The size of the ground state of a potential that changes its power, from energies alone

In the continuum in three dimensions, H = −∇² + V(r) (ħ = 1, mass ½), with V(r) = 4(1 + r²)^(3/2). Without its wavefunction, bound the ground state's kinetic energy ⟨T⟩, ⟨r²⟩, ⟨1/r⟩, the probability P of r < 0.5, and the polarizability α, defined by the second-order shift −½αF² under a potential Fz. Each gap is relative to the middle of its interval.

Bounds are rounded outwards (lower ones down, upper ones up), and the least transition energy Δ is rounded down. Gaps and other percentages come from the printed numbers.

Validated node counts give 12.02501 < E < 12.025011 for the ground state, and put the lowest p level above 17.714867. So every dipole transition costs at least Δ = 5.68985. The Thomas–Reiche–Kuhn sum Σ(Eₙ − E)|⟨n|z|0⟩|² = 1 then gives ⟨r²⟩ ≤ 3/Δ ≤ 0.52726 and ⟨T⟩ ≥ 3Δ/4 ≥ 4.2673 (Bertlmann–Martin).

For any f, the ground-state energy E(δ) of H + δf is concave in δ, with slope ⟨f⟩ at 0. So ⟨f⟩ lies between (E(δ) − E)/δ and (E − E(−δ))/δ, which need only lower bounds on E(±δ) and the upper bound on E. A numerical wavefunction was used to choose the size of δ, but any δ gives valid bounds.

For f = T, which changes the mass:
δ | E(δ) above | lower | E(−δ) above | upper | gap
0.1 | 12.4432 | 4.18 | 11.5874 | 4.38 | 4.7%
0.02 | 12.110109 | 4.254 | 11.939142 | 4.294 | 0.94%
0.004 | 12.042091 | 4.2700 | 12.007899 | 4.2780 | 0.19%

For f = r²:
δ | E(δ) above | lower | E(−δ) above | upper | gap
1 | 12.5379 | 0.512 | 11.4824 | 0.543 | 5.9%
0.2 | 12.129827 | 0.5240 | 11.919015 | 0.5300 | 1.1%
0.04 | 12.046067 | 0.5264 | 12.003906 | 0.5277 | 0.25%

For f = 1/r:
δ | E(δ) above | lower | E(−δ) above | upper | gap
0.2 | 12.39971 | 1.873 | 11.64434 | 1.904 | 1.6%
0.04 | 12.100420 | 1.8852 | 11.949361 | 1.8913 | 0.32%
0.008 | 12.040111 | 1.8875 | 12.009899 | 1.8890 | 0.079%

For P, f is 1 inside r = 0.5 and 0 outside:
δ | E(δ) above | lower | E(−δ) above | upper | gap
2 | 12.5750 | 0.274 | 11.3990 | 0.314 | 14%
0.4 | 12.140874 | 0.2896 | 11.906104 | 0.2973 | 2.6%
0.08 | 12.048424 | 0.2926 | 12.001474 | 0.2943 | 0.58%

From ⟨T⟩ ≤ 4.278, Heisenberg's inequality gives ⟨r²⟩ ≥ 2.25/⟨T⟩ ≥ 0.52594, and its Coulomb version gives ⟨1/r⟩ ≤ √⟨T⟩ ≤ 2.0684. The first is exact for a Gaussian and the second for an exponential. At the uncertified true values, ⟨T⟩ ≈ 4.2740, ⟨r²⟩ ≈ 0.52700 and ⟨1/r⟩ ≈ 1.8882, these two inequalities miss by 0.11% and 9.5%, while the sum rule misses ⟨r²⟩ by 0.049% and ⟨T⟩ by 0.16%.

Altogether 0.5264 ≤ ⟨r²⟩ ≤ 0.52726. Since α = 2Σ|⟨n|z|0⟩|²/(Eₙ − E), Cauchy–Schwarz with the sum rule gives α ≥ ⟨r²⟩²/4.5 ≥ 0.06157 (Kirkwood), and replacing each denominator by Δ gives α ≤ 2⟨r²⟩/(3Δ) ≤ 0.06178.

The same steps for other parameters, each with its own small δ:
- V = 0.5(1 + r²)^(3/2) has Δ = 2.2769 and 1.707 ≤ ⟨T⟩ ≤ 1.715, so 1.311 ≤ ⟨r²⟩ ≤ 1.318, which miss the uncertified 1.3163 by 0.40% and 0.13%. Concavity gives ⟨r²⟩ ≥ 1.314, so 0.383 ≤ α ≤ 0.386.
- V = 30(1 + r²)^(3/2) has Δ = 14.416 and 10.81 ≤ ⟨T⟩ ≤ 10.83, so 0.2077 ≤ ⟨r²⟩ ≤ 0.2082, which miss the uncertified 0.20806 by 0.17% and 0.067%. Concavity gives ⟨r²⟩ ≥ 0.2078, so 0.00959 ≤ α ≤ 0.00963.